³⁶Cl in the d5/2–s1/2–d3/2 shell model with a Gaussian force, spin 0

³⁶Cl is modelled as nine protons and eleven neutrons outside an inert ¹⁶O core, in the finite basis of the orbits 0d5/2, 1s1/2 and 0d3/2 at ε = 0, 0.9 and 5.1 MeV. They interact only through the force v exp(−r₁₂²/(0.6 b)²), for oscillator orbitals of length b, with v = −60, −60, 0 and 0 MeV in triplet-even, singlet-even, triplet-odd and singlet-odd states. Bound E, the lowest of the 25 levels with spin I = 0.

Bounds are rounded outwards (lower ones down, upper ones up). Gaps come from the printed numbers, and each set of other percentages is rounded to sum to 100%, counting any unlisted rest.

Diagonal elements of the interaction V, in MeV:
d5/2–d5/2, J = 0…5: −2.05, −1.14, −0.54, −0.73, −0.27, −1.36
d5/2–s1/2, J = 2, 3: −0.48, −1.19 (T = 0) and −0.72, 0 (T = 1)
d5/2–d3/2, J = 1…4: −2.50, −1.13, −0.62, −1.36 (T = 0) and 0, −0.27, 0, −1.09 (T = 1)
s1/2–s1/2, J = 0, 1: −1.68, −1.68
s1/2–d3/2, J = 1, 2: −1.19, −0.72 (T = 0) and 0, −0.48 (T = 1)
d3/2–d3/2, J = 0…3: −1.37, −0.91, −0.32, −1.14
Between J = 0 pairs in d5/2, s1/2, d3/2, V ≈ [−2.05, −0.66, −1.67; −0.66, −1.68, −0.54; −1.67, −0.54, −1.37].

Average over all determinants of protons (d5/2)⁶ (s1/2)² (d3/2)¹, neutrons (d5/2)⁶ (s1/2)² (d3/2)³. Pair counts times means of the unrounded V, isospin 0 then 1, are 21·(−1.1196) + 45·(−0.4815) for d5/2–d5/2, 12·(−0.8942) + 36·(−0.2981) for d5/2–s1/2, 12·(−1.2422) + 36·(−0.4653) for d5/2–d3/2, 3·(−1.6831) + 3·(−1.6831) for s1/2–s1/2, 4·(−0.8942) + 12·(−0.2981) for s1/2–d3/2 and 1.875·(−1.0706) + 4.125·(−0.4923) for d3/2–d3/2. With Σε = 24, this centroid, taken without regard to spin, is −95.59.

H is the sum over 190 pairs of V + (ε₁ + ε₂)/19, whose lowest eigenvalues, with their (J, T), are at least −3.588 (0, 1), −3.578 (1, 0), −1.857 (3, 0), −1.762 (2, 1), −1.697 (2, 0), −1.595 (1, 0), −1.363 (5, 0), −1.226 (0, 1), −1.221 (1, 0) and −1.157 (4, 1). So E ≥ 190·(−3.588) ≥ −681.72. By Yang's bound one pair state holds at most 20·6/(2·24) = 5/2 pairs, so filling the multiplets gives E ≥ (15/2)·(−3.588) + (15/2)·(−3.578) + (35/2)·(−1.857) + (75/2)·(−1.762) + (25/2)·(−1.697) + (15/2)·(−1.595) + (55/2)·(−1.363) + (15/2)·(−1.226) + (15/2)·(−1.221) + (115/2)·(−1.157) ≥ −307.86.

Minimizing ⟨H⟩ over two-body density matrices that obey necessary conditions gives a lower bound. Coupled to good angular momentum, the matrix has 63 entries, with ⟨I²⟩ = 0 and ⟨T²⟩ ≥ 2. D, Q and G require ⟨O†O⟩ ≥ 0 for O = aa, a†a† and a†a, and T1 and T2 require ⟨O†O + OO†⟩ ≥ 0 for a†a†a† and a†a†a, in blocks labelled by the rank and isospin of O. Where a row's optimum clearly violates a block not yet imposed, one is named. The last row gives up isospin averaging, to fix exactly Z = 9 valence protons.
conditions | blocks, largest size | E ≥ | gap | violated eigenvalue | time
D | 10, 5 | −483.18 | 10297% | G(1, 0): −29 | 40 ms
DQ | 20, 5 | −101.94 | 184% | G(3, 0): −0.26 | 50 ms
DG | 22, 8 | −100.93 | 157% | Q(1, 0): −0.17 | 0.1 s
DQG | 32, 8 | −98.89 | 103% | T2(5/2, 1/2): −0.030 | 0.1 s
+T1 | 45, 22 | −98.89 | 103% | T2(5/2, 1/2): −0.030 | 0.3 s
+T2 | 60, 66 | −98.45 | 92% | – | 1 s
+sharp Z | 64, 130 | −96.33 | 35% | – | 20 s
From above, diagonalization (394 states, 0.4 s) gives −95.00. So −96.33 ≤ E ≤ −95.00 MeV, with the lower bound from the +sharp Z row, whose own certificate isn't printed. Gaps to that upper bound are shares of 3.77 MeV, the depth of V's lowest eigenvalue.

In the trial state, the DQG certificate's squares make up its gap of 3.89 MeV (T² 89%, Q 6%, G 5%). Of its 12 G blocks, these matter most. Listed, from unrounded values, are the lowest eigenvalue at the DQ optimum, the MeV lost if the block is dropped, its squares' value in the trial state, and the main transitions in its leading square (where that is well determined).
block | eigenvalue | loss | value | transitions
(3, 0) | −0.26 | 0.58 | 0.02 | 73% d5/2→d5/2, 23% d3/2→d3/2
(1, 0) | −0.15 | 0.53 | 0.04 | –
(2, 0) | −0.15 | 0.16 | 0.06 | 52% d3/2→s1/2, 29% d3/2→d5/2, 13% s1/2→d5/2
(4, 0) | −0.07 | 0.011 | 0.05 | 92% d3/2→d5/2, 7% d5/2→d3/2

The orbits' occupations (uncertified), and the number of pairs in the fullest J = 0 isotriplet:
optimum | d5/2 | s1/2 | d3/2 | pairs
DQ | 11.52 | 3.77 | 4.71 | 4.87
DQG | 11.71 | 3.88 | 4.41 | 3.21
+T1 | 11.71 | 3.88 | 4.41 | 3.21
+T2 | 11.74 | 3.92 | 4.35 | 3.14
diagonalization | 11.91 | 3.97 | 4.12 | 3.03

With ⟨H⟩ ≤ −95 added, the last rung proves that the lowest state has, on average, 10.80 to 11.99 nucleons in d5/2, 3.10 to 4.00 in s1/2 and 4.03 to 5.42 in d3/2.